A one-dimensional cluster A₂BC with contact forces

The real line holds two bosons A of mass 4, one particle B of mass 1 and one particle C of mass 4. H = Σpᵢ²/2mᵢ + Σgᵢⱼδ(xᵢ − xⱼ) over six pairs (ħ = 1), where g(AA) = −1, g(AB) = −2, g(AC) = −2 and g(BC) = −1. Is A₂BC stable, and where is the bottom E of its spectrum?

Decimal bounds, including those on the margin of stability, are rounded outwards (lower ones down, upper ones up). Percentages come from the printed bounds.

A pair of reduced mass μ has the cusp exp(−κ|x|), with κ = −μg: κ(AA) = 1 × 2 = 2, κ(AB) = 2 × 4/5 = 8/5, κ(AC) = 2 × 2 = 4 and κ(BC) = 1 × 4/5 = 4/5. So A₂ is bound at −½ × 2 × 1 = −1, AB is bound at −½ × 8/5 × 2 = −8/5, AC is bound at −½ × 4 × 2 = −4 and BC is bound at −½ × 4/5 × 1 = −2/5.

Hall–Post: the internal kinetic energy is the sum of the pairs' relative ones with weights (mᵢ + mⱼ)/13, and each weight divides that pair's energy. That gives E ≥ −1/(8/13) − 2 × (8/5)/(5/13) − 2 × 4/(8/13) − (2/5)/(5/13) = −4797/200 = −23.9850.

Barta: E is at least the least Hψ/ψ of any positive ψ. The product ψ of the six cusps cancels every δ, and decays in each gap at the rate a = Σκ of the pairs spanning it. With vᵢ = −∂ᵢ ln ψ/mᵢ, the six orderings up to reflection have
ordering | a | v | Hψ/ψ = −Σ½mv² | probability
AABC | 38/5, 56/5, 44/5 | −19/10, −9/10, 12/5, 11/5 | −361/50 − 81/50 − 72/25 − 242/25 = −107/5 | 0.0866
AACB | 38/5, 56/5, 4 | −19/10, −9/10, 9/5, 4 | −361/50 − 81/50 − 162/25 − 8 = −583/25 | 0.1906
ABAC | 38/5, 42/5, 44/5 | −19/10, −4/5, −1/10, 11/5 | −361/50 − 8/25 − 1/50 − 242/25 = −431/25 | 0.1155
ABCA | 38/5, 42/5, 38/5 | −19/10, −4/5, 1/5, 19/10 | −361/50 − 8/25 − 2/25 − 361/50 = −371/25 | 0.1337
ACAB | 38/5, 42/5, 4 | −19/10, −1/5, 11/10, 4 | −361/50 − 2/25 − 121/50 − 8 = −443/25 | 0.2541
BAAC | 4, 42/5, 44/5 | −4, −11/10, −1/10, 11/5 | −8 − 121/50 − 1/50 − 242/25 = −503/25 | 0.2195
The least value, in AACB, proves E ≥ −583/25 = −23.3200. The probabilities go as 1/Πa, and averaging with their unrounded values gives E ≤ −31571/1645 ≤ −19.1920.

The v need not be a gradient. Squaring ∂ᵢ + mᵢvᵢ proves E ≥ −max Σ½mv² whenever the separation speeds of two neighbours, before and after their exchange, add up to at least −2g: 2 for AA, 4 for AB, 4 for AC and 2 for BC. The optimum rounds to this, with v reversed and negated in mirror images.
ordering | v | Σ½mv²
AABC | −1.83, −0.83, 2.1, 2.13 | 19.3544
AACB | −1.77, −0.77, 1.64, 3.61 | 19.34685
ABAC | −2.12, −0.93, 0.14, 2.22 | 19.31725
ABCA | −2.2, −0.77, 0.23, 2.15 | 19.32725
ACAB | −2.02, −0.27, 1.32, 3.89 | 19.35745
BAAC | −3.9, −1.09, −0.09, 2.16 | 19.3286
In ACAB, for instance, AC has 1.75 + 2.25 = 4 with CAAB, CA has 1.59 + 2.41 = 4 with AACB and AB has 2.57 + 1.43 = 4 with ACBA. Hence E ≥ −19.35745.

For an upper bound, let the rate in a gap depend freely on the two groups that it separates: a = 7.9 for A–ABC, 3.8 for B–A₂C, 8.7 for C–A₂B, 10.8 for A₂–BC and 8.7 for AB–AC.
ordering | probability, rounded to sum to 1 | v | Σ½mv² | contacts Σga
AABC | 0.0883 | −1.975, −0.725, 2.1, 2.175 | 20.52 | −7.9 − 21.6 − 8.7 = −38.2
AACB | 0.2022 | −1.975, −0.725, 1.75, 3.8 | 22.20 | −7.9 − 21.6 − 3.8 = −33.3
ABAC | 0.1097 | −1.975, −0.8, 0, 2.175 | 17.58 | −15.8 − 17.4 − 17.4 = −50.6
ABCA | 0.1208 | −1.975, −0.8, 0.2, 1.975 | 16.00 | −15.8 − 8.7 − 15.8 = −40.3
ACAB | 0.2510 | −1.975, −0.2, 1.225, 3.8 | 18.10 | −15.8 − 17.4 − 7.6 = −40.8
BAAC | 0.2280 | −3.8, −1.225, 0, 2.175 | 19.68 | −7.6 − 8.7 − 17.4 = −33.7
The unrounded entries give E ≤ −19.2555, and sums of 3, 8 and 24 such functions, with identical particles told apart and then symmetrized, give −19.2617, −19.2834 and −19.2880 (0.92 s).

Against E ≤ −19.2880, relative gaps are 24% for Hall–Post, 21% for Barta and 0.27% for the unrounded v, whose bound is −19.3408 (10 ms). Uncertified, the optimum's multipliers (and the trial state) give probability 0.244 (0.249) to ACAB, 0.229 (0.224) to BAAC and 0.220 (0.209) to AACB, the trial state's three likeliest orderings, while ⟨δ⟩ is 4.13 (4.22) for AA, 2.83 (2.81) for AB, 5.15 (5.13) for AC and 2.62 (2.62) for BC.

The same bound on the fragments gives thresholds of at least −11.4912 for B + A₂C, at least −7.2188 for A + ABC, at least −5.8214 for C + A₂B, −28/5 for AB + AC and −7/5 for A₂ + BC. So A₂BC is stable, by at least 7.7968, or about 40% of |E|.